Density-matrix conditions for a seven-site cluster with 11 bonds in the attractive Hubbard model

The seven sites have one orbital each, and the 11 bonds are 1–2–3–4–5–6, 1–3, 1–5, 1–6, 1–7, 3–7 and 5–7. The Hamiltonian is H = −t Σ hᵢⱼ + U Σ nᵢ↑nᵢ↓, where hᵢⱼ = Σσ (c†ᵢσ cⱼσ + h.c.) hops along a bond. Here t = −1 and U = −4, so energies are in units of |t|.

We bound E₀, the lowest energy of this finite lattice model with seven electrons and any spin, by minimizing ⟨H⟩ under conditions that every two-electron density matrix obeys. The dual solutions are verified in interval arithmetic.

Bounds are rounded outwards (lower ones down, upper ones up, after a tiny safety margin that can shift even round values). Gaps, gains and their percentages come from the printed numbers.

The one-electron levels are −2.250, −1.708, −1, 0, 0.532, 1 and 3.426, so seven free electrons leave an open shell, with one in the orbital at 0. The best determinant found gives E₀ ≤ −17.552 and a Lanczos vector of spin 1/2 over 1225 determinants gives E₀ ≤ −18.332, a correlation energy of 0.780.

Averaged over spin rotations and the symmetry (2↔6, 3↔5), the one- and two-electron density matrices have 365 distinct entries, which fix ⟨H⟩ and are tied by ⟨Σnᵢ⟩ = 7 and ⟨c†c(Σnᵢ − 7)⟩ = 0. Condition D asks for ⟨A†A⟩ ≥ 0 for every combination A of products cc, which gives blocks of 28 singlet and 21 triplet pairs. Alone, it lets all 21 electron pairs take the ground state of two electrons with the one-body terms divided by 6. That energy is at least −4.0917 for a singlet and −0.6597 for a triplet, so E₀ ≥ 21×(−4.0917) = −85.9257. This puts 3.06 electrons in one orbital.

Q does the same for c†c†, and G for c†c less a constant, with 49 charge and 49 spin operators. T1 and T2 ask for ⟨A†A + AA†⟩ ≥ 0 with A made of ccc or of c†cc, in which three-electron terms cancel; T2 has 343 spin-½ and 147 spin-3/2 operators. Symmetry splits the blocks further.

conditions | largest block | seconds | E₀ ≥ | gap/correlation energy
DQ | 18 | 0.08 | −84.001 | 8419%
DG | 29 | 0.2 | −19.611 | 164%
DQG | 29 | 0.2 | −19.549 | 156%
DQG + T1 | 60 | 0.5 | −19.281 | 122%
DQG + T2 terms within a bond | 41 | 0.2 | −19.544 | 155%
DQG + T2 terms on any two sites | 77 | 0.5 | −19.423 | 140%
DQG + T1 + T2 | 185 | 5.0 | −19.177 | 108%
DQG at Sᶻ = ½, without the spin average | 57 | 2.1 | −18.726 | 51%

The optima found violate the missing conditions by these lowest eigenvalues, for A with a unit vector of coefficients over distinct products of spin orbitals.

optimum | Q (singlet, triplet) | G (charge, spin) | T1 (spin ½, 3/2) | T2 (spin ½, 3/2)
D | −1.2, −1.2 | −5.0, −7.6 | −1.8, −1.8 | −7.6, −7.6
DQ | imposed | ≈ 0, −2.5 | −0.50, −0.50 | −2.5, −2.5
DG | −0.12, −0.049 | imposed | −0.12, −0.088 | −0.15, −0.088
DQG | imposed | imposed | −0.070, −0.082 | −0.068, −0.046
DQG + T1 | imposed | imposed | imposed | −0.023, −0.019

A most violated T2 operator at the DQG optimum has 1%, 49% and 50% of its weight on one, two and three sites. Of the 0.372 that T1 and T2 gain together, T1 alone brings 72% and T2 within bonds 1%. Taking one block out of DQG lowers its unrounded bound by 64.451 for G's spin block, 0.078 for G's charge block, 0.039 for D's singlets, 0.027 for Q's singlets, 0.010 for D's triplets and 0.010 for Q's triplets. Some of the uncertified optimal moments compare with the symmetry-averaged trial state's as follows.

moment | DQ | DQG | all five | trial state
⟨n₁⟩ | 1.000 | 1.256 | 1.308 | 1.330
⟨n₂⟩ | 1.000 | 0.930 | 0.903 | 0.904
⟨n₃⟩ | 1.000 | 1.161 | 1.157 | 1.199
⟨n₄⟩ | 1.000 | 0.510 | 0.641 | 0.267
⟨n₇⟩ | 1.000 | 1.053 | 0.932 | 1.198
⟨n₁↑n₁↓⟩ | 3.000 | 0.511 | 0.525 | 0.496
⟨n₂↑n₂↓⟩ | 3.000 | 0.379 | 0.371 | 0.314
⟨n₃↑n₃↓⟩ | 3.000 | 0.470 | 0.465 | 0.437
⟨n₄↑n₄↓⟩ | 3.000 | 0.190 | 0.258 | 0.048
⟨n₇↑n₇↓⟩ | 3.000 | 0.451 | 0.382 | 0.393
⟨h₁₂⟩ | 0.000 | −0.801 | −0.757 | −0.739
⟨h₁₃⟩ | 0.000 | −0.601 | −0.616 | −0.663
⟨h₁₇⟩ | 0.000 | −0.698 | −0.691 | −0.880
⟨h₂₃⟩ | 0.000 | −0.961 | −0.875 | −1.030
⟨h₃₄⟩ | 0.000 | −0.739 | −0.691 | −0.714
⟨S₁·S₂⟩ | 0.000 | −0.040 | −0.044 | −0.035
⟨S₁·S₃⟩ | 0.000 | −0.026 | −0.029 | −0.033
⟨S₁·S₇⟩ | 0.000 | −0.031 | −0.037 | −0.040
⟨S₂·S₃⟩ | 0.000 | −0.057 | −0.054 | −0.058
natural occupation 3 | 1.000 | 1.734 | 1.619 | 1.811
natural occupation 4 | 1.000 | 0.906 | 0.761 | 0.992
natural occupation 5 | 1.000 | 0.288 | 0.453 | 0.207

As the electron number N varies, the first three rungs give these lower bounds.

N | best determinant | trial spin | E₀ ≤ | DQ | DG | DQG | last gap/correlation energy
3 | −8.027 | 1/2 | −8.268 | −14.048 | −9.167 | −9.167 | 373%
4 | −11.330 | 0 | −12.083 | −25.874 | −12.172 | −12.172 | 12%
5 | −13.116 | 1/2 | −13.835 | −41.697 | −14.883 | −14.835 | 139%
6 | −16.549 | 0 | −17.194 | −61.379 | −17.494 | −17.476 | 44%
7 | −17.552 | 1/2 | −18.332 | −84.001 | −19.611 | −19.549 | 156%
8 | −20.233 | 0 | −21.238 | −65.215 | −21.619 | −21.527 | 29%
9 | −21.472 | 1/2 | −22.138 | −49.766 | −23.444 | −23.277 | 171%